A quantum Hall bilayer at total filling 2/5 of graphene's N = 2 Landau level, with Yukawa repulsion

Spin-polarized electrons, half in each of two infinite planes, are confined to graphene's N = 2 Landau level, at total filling ν = 2/5, with no tunnelling. Lengths are in magnetic lengths ℓ, and energies in e²/ℓ. The pair potential is v(r) = exp(−0.5r)/r, with transform v̂(k) = 2π/√(k² + 0.25). The level's form factor is F = 1 − (3/4)x + (1/16)x², with x = k². Between the layers it is v_o = v(√(r² + d²)), for separations d = 0.4, 1 and 4. We bound ε, the least interaction energy per particle less the uniform mean field, in this projected model.

Bounds are rounded outwards: lower ones and their terms down, and upper ones (the trial states' energies) up. Gaps and percentages come from the printed numbers.

A particle has on average aₘ ≥ 0 partners of relative angular momentum m in its own layer, and bₘ ≥ 0 in the other. The guiding centres Rⱼ have three nonnegative structure factors s = ⟨|Σⱼσⱼ exp(ik·Rⱼ)|²⟩/N, averaged over angles. In s₊, σ = 1 and the mean density's peak is removed; in s₋, σ = ±1 by layer; and in sₓ, σ flips the layer. With [f] = ∫s f exp(−x/2) dx, x = k² and Laguerre's Lₘ(x),

aₘ = 2/5 − 2(−1)ᵐ + ([Lₘ]₊ + [Lₘ]₋)/2, bₘ = 2/5 + ([Lₘ]₊ − [Lₘ]₋)/2, [Lₘ]ₓ = (−1)ᵐ(2 − bₘ).

The last relation holds because swapping a pair's labels is, by the statistics, swapping its positions. Likewise aₘ = 0 for even m. With U_± = F²(v̂ ± v̂_o)/(8π), ε = ε₀ + ([U₊]₊ + [U₋]₋)/2, where ε₀ = −½∫(U₊ + U₋) exp(−x/2) dx = −0.20703, rounded down. Since s ≥ 0, any W ≤ U has [W] ≤ [U], and any Y ≥ 0 has [Y] ≥ 0. A certificate is a W whose moment the constraints bound from below. Interval arithmetic proves each inequality for all x > 0.

d = 0.4.
W₊ = 0.05435L₀ + 0.0067L₁ + 0.0329L₂ + 0.02755L₃ + 0.0136L₄ + 0.002L₅ = 0.1371 − 0.21955x + 0.21715x²/2 − 0.10195x³/6 + 0.0236x⁴/24 − 0.002x⁵/120 ≤ U₊
W₋ = 0.03075L₀ + 0.0068L₁ + 0.018L₂ + 0.01415L₃ + 0.0071L₄ + 0.001L₅ = 0.0778 − 0.11865x + 0.11305x²/2 − 0.05255x³/6 + 0.0121x⁴/24 − 0.001x⁵/120 ≤ U₋
Y = 0.0001L₀ − 0.0001L₁ + 0.0001L₂ = 0.0001 − 0.0001x + 0.0001x²/2 ≥ 0

x | 0.5 | 1 | 1.4 | 1.6 | 2.2 | 4.9 | 7.5 | 9.8
U₊ | 0.2023 | 0.0358 | 0.0016 | 0.0005 | 0.0296 | 0.2132 | 0.1468 | 0.0122
W₊ | 0.0524 | 0.0101 | −0.0004 | 0.0004 | 0.0208 | 0.1889 | 0.1453 | −0.0159
U₋ | 0.0347 | 0.0079 | 0.0004 | 0.0001 | 0.0090 | 0.0906 | 0.0742 | 0.0068
W₋ | 0.0315 | 0.0074 | 0.0003 | 7×10⁻⁶ | 0.0085 | 0.0903 | 0.0700 | −0.0026
Y | 0.0001 | 0.0001 | 0.0001 | 0.0001 | 0.0001 | 0.0008 | 0.0022 | 0.0039

So [W₊]₊ + [W₋]₋ − [Y]ₓ = 0.1964 − 0.2742ν + 0.0237b₀ + 0.0135a₁ + 0.015b₂ + 0.0417a₃ + 0.0134b₃ + 0.0065b₄ + 0.003a₅ + 0.001b₅, and ε ≥ −0.20703 + 0.04336 = −0.16367.

d = 1.
W₊ = 0.05365L₀ + 0.01205L₁ + 0.0311L₂ + 0.02495L₃ + 0.01245L₄ + 0.0022L₅ = 0.1364 − 0.2099x + 0.20265x²/2 − 0.09675x³/6 + 0.02345x⁴/24 − 0.0022x⁵/120 ≤ U₊
W₋ = 0.04935L₀ + 0.01215L₁ + 0.0281L₂ + 0.02275L₃ + 0.01165L₄ + 0.0022L₅ = 0.1262 − 0.1942x + 0.18825x²/2 − 0.09135x³/6 + 0.02265x⁴/24 − 0.0022x⁵/120 ≤ U₋
Y = 0.0001L₀ − 0.0001L₁ + 0.0001L₂ = 0.0001 − 0.0001x + 0.0001x²/2 ≥ 0

x | 0.5 | 1 | 1.5 | 2.1 | 5.2 | 7 | 9.9 | 13.7
U₊ | 0.1683 | 0.0290 | 0.0001 | 0.0178 | 0.1720 | 0.1398 | 0.0073 | 0.4133
W₊ | 0.0548 | 0.0127 | −0.0001 | 0.0114 | 0.1621 | 0.1390 | −0.0145 | 0.3876
U₋ | 0.0686 | 0.0147 | 0.00003 | 0.0115 | 0.1416 | 0.1221 | 0.0067 | 0.3940
W₋ | 0.0508 | 0.0118 | −0.0001 | 0.0101 | 0.1411 | 0.1146 | −0.0218 | 0.3811
Y | 0.0001 | 0.0001 | 0.0001 | 0.0001 | 0.0009 | 0.0019 | 0.0040 | 0.0081

So [W₊]₊ + [W₋]₋ − [Y]ₓ = 0.2194 − 0.2728ν + 0.0044b₀ + 0.0242a₁ + 0.0031b₂ + 0.0477a₃ + 0.0022b₃ + 0.0008b₄ + 0.0044a₅, and ε ≥ −0.20703 + 0.05514 = −0.15189.

d = 4.
W₊ = 0.0547L₀ + 0.0134L₁ + 0.03105L₂ + 0.0254L₃ + 0.013L₄ + 0.0026L₅ = 0.14015 − 0.2167x + 0.21125x²/2 − 0.1034x³/6 + 0.026x⁴/24 − 0.0026x⁵/120 ≤ U₊
W₋ = 0.0548L₀ + 0.0134L₁ + 0.03105L₂ + 0.0254L₃ + 0.013L₄ + 0.0026L₅ = 0.14025 − 0.2167x + 0.21125x²/2 − 0.1034x³/6 + 0.026x⁴/24 − 0.0026x⁵/120 ≤ U₋
Y = 0.0001L₀ ≥ 0

x | 0.5 | 1 | 1.5 | 2.5 | 4 | 5.7 | 9.4 | 13.8
U₊ | 0.1222 | 0.0221 | 0.00005 | 0.0354 | 0.1213 | 0.1587 | 0.0224 | 0.4345
W₊ | 0.0561 | 0.0129 | −0.0001 | 0.0295 | 0.1156 | 0.1584 | −0.0095 | 0.4202
U₋ | 0.1148 | 0.0216 | 0.00005 | 0.0353 | 0.1212 | 0.1587 | 0.0224 | 0.4345
W₋ | 0.0562 | 0.0130 | 0.00001 | 0.0296 | 0.1157 | 0.1585 | −0.0094 | 0.4203
Y | 0.0001 | 0.0001 | 0.0001 | 0.0001 | 0.0001 | 0.0001 | 0.0001 | 0.0001

So [W₊]₊ + [W₋]₋ − [Y]ₓ = 0.2294 − 0.2803ν + 0.0268a₁ + 0.0508a₃ + 0.0052a₅, and ε ≥ −0.20703 + 0.05864 = −0.14839.

Upper bounds come from Hartree–Fock states. In a coherent one every electron is in the layers' even superposition, and in a staggered one each layer has its own shifted copy of the pattern.

State | d = 0.4 | d = 1 | d = 4
coherent uniform occupation | −0.0681 | −0.0570 | −0.0433
coherent stripes | −0.1242 (period 5.5) | −0.1052 (period 5.5) | −0.0773 (period 5.5)
coherent triangular Wigner crystal | −0.1091 | −0.0936 | −0.0670
coherent triangular crystal of 2-particle bubbles | −0.1285 | −0.1088 | −0.0800
coherent triangular crystal of 3-particle bubbles | −0.1210 | −0.1027 | −0.0756
coherent triangular crystal of 4-particle bubbles | −0.1044 | −0.0889 | −0.0658
staggered stripes | −0.1157 (period 10.1) | −0.1077 (period 5.5) | −0.1079 (period 5.4)
staggered triangular Wigner crystal | −0.1260 | −0.1271 | −0.1275
staggered square Wigner crystal | −0.1224 | −0.1234 | −0.1237
staggered square crystal of 2-particle bubbles | −0.1300 | −0.1159 | −0.0982

Optimized lower bounds follow, first from the pair constraints up to a given m, and last with one group of them left out.

Constraints | d = 0.4 | d = 1 | d = 4 | Time
s ≥ 0 alone | −0.2071 | −0.2071 | −0.2071 | –
m ≤ 1 | −0.2071 | −0.2071 | −0.2071 | 0.07 s
m ≤ 3 | −0.1885 | −0.1847 | −0.1842 | 0.1 s
m ≤ 5 | −0.1629 | −0.1512 | −0.1480 | 0.2 s
m ≤ 7 | −0.1626 | −0.1499 | −0.1456 | 0.3 s
m ≤ 11 | −0.1624 | −0.1496 | −0.1455 | 0.5 s
m ≤ 15 | −0.1623 | −0.1494 | −0.1452 | 0.7 s
m ≤ 19 | −0.1623 | −0.1493 | −0.1449 | 0.9 s
m ≤ 19 without the statistics' zeros | −0.1623 | −0.1495 | −0.1452 | –
m ≤ 18 without aₘ ≥ 0 | −0.2051 | −0.2048 | −0.2048 | –
m ≤ 19 without bₘ ≥ 0 | −0.1690 | −0.1510 | −0.1450 | –
m ≤ 19 without sₓ ≥ 0 | −0.1623 | −0.1493 | −0.1449 | –

With gaps relative to the best trial energy:
At d = 0.4, −0.1623 ≤ ε ≤ −0.1300 (25%).
At d = 1, −0.1493 ≤ ε ≤ −0.1271 (17%).
At d = 4, −0.1449 ≤ ε ≤ −0.1275 (14%).

The first amplitudes at the relaxations' optima are uncertified, and 0 means under 0.0005.

m | 0 | 1 | 2 | 3 | 4 | 5 | 6 | 7
pseudopotential Vₘ in a layer | 0.265 | 0.144 | 0.156 | 0.125 | 0.0845 | 0.0502 | 0.0348 | 0.0255
d = 0.4, Vₘ across | 0.197 | 0.126 | 0.116 | 0.0936 | 0.0679 | 0.0467 | 0.0334 | 0.0248
d = 0.4, aₘ | 0 | 0 | 0 | 0 | 0 | 0 | 0 | 2.93
d = 0.4, bₘ | 0 | 1.22 | 0 | 0 | 0 | 0 | 2.92 | 0.74
d = 1, Vₘ across | 0.129 | 0.0935 | 0.0787 | 0.0637 | 0.0492 | 0.0371 | 0.0282 | 0.0218
d = 1, aₘ | 0 | 0 | 0 | 0 | 0 | 0 | 0 | 1.43
d = 1, bₘ | 0 | 1.33 | 0 | 0 | 0 | 0.06 | 2.97 | 0
d = 4, Vₘ across | 0.0184 | 0.0156 | 0.0133 | 0.0114 | 0.00976 | 0.00836 | 0.00717 | 0.00616
d = 4, aₘ | 0 | 0 | 0 | 0 | 0 | 0 | 0 | 0.83
d = 4, bₘ | 0 | 1.28 | 0 | 0 | 0.18 | 1.77 | 0 | 0.64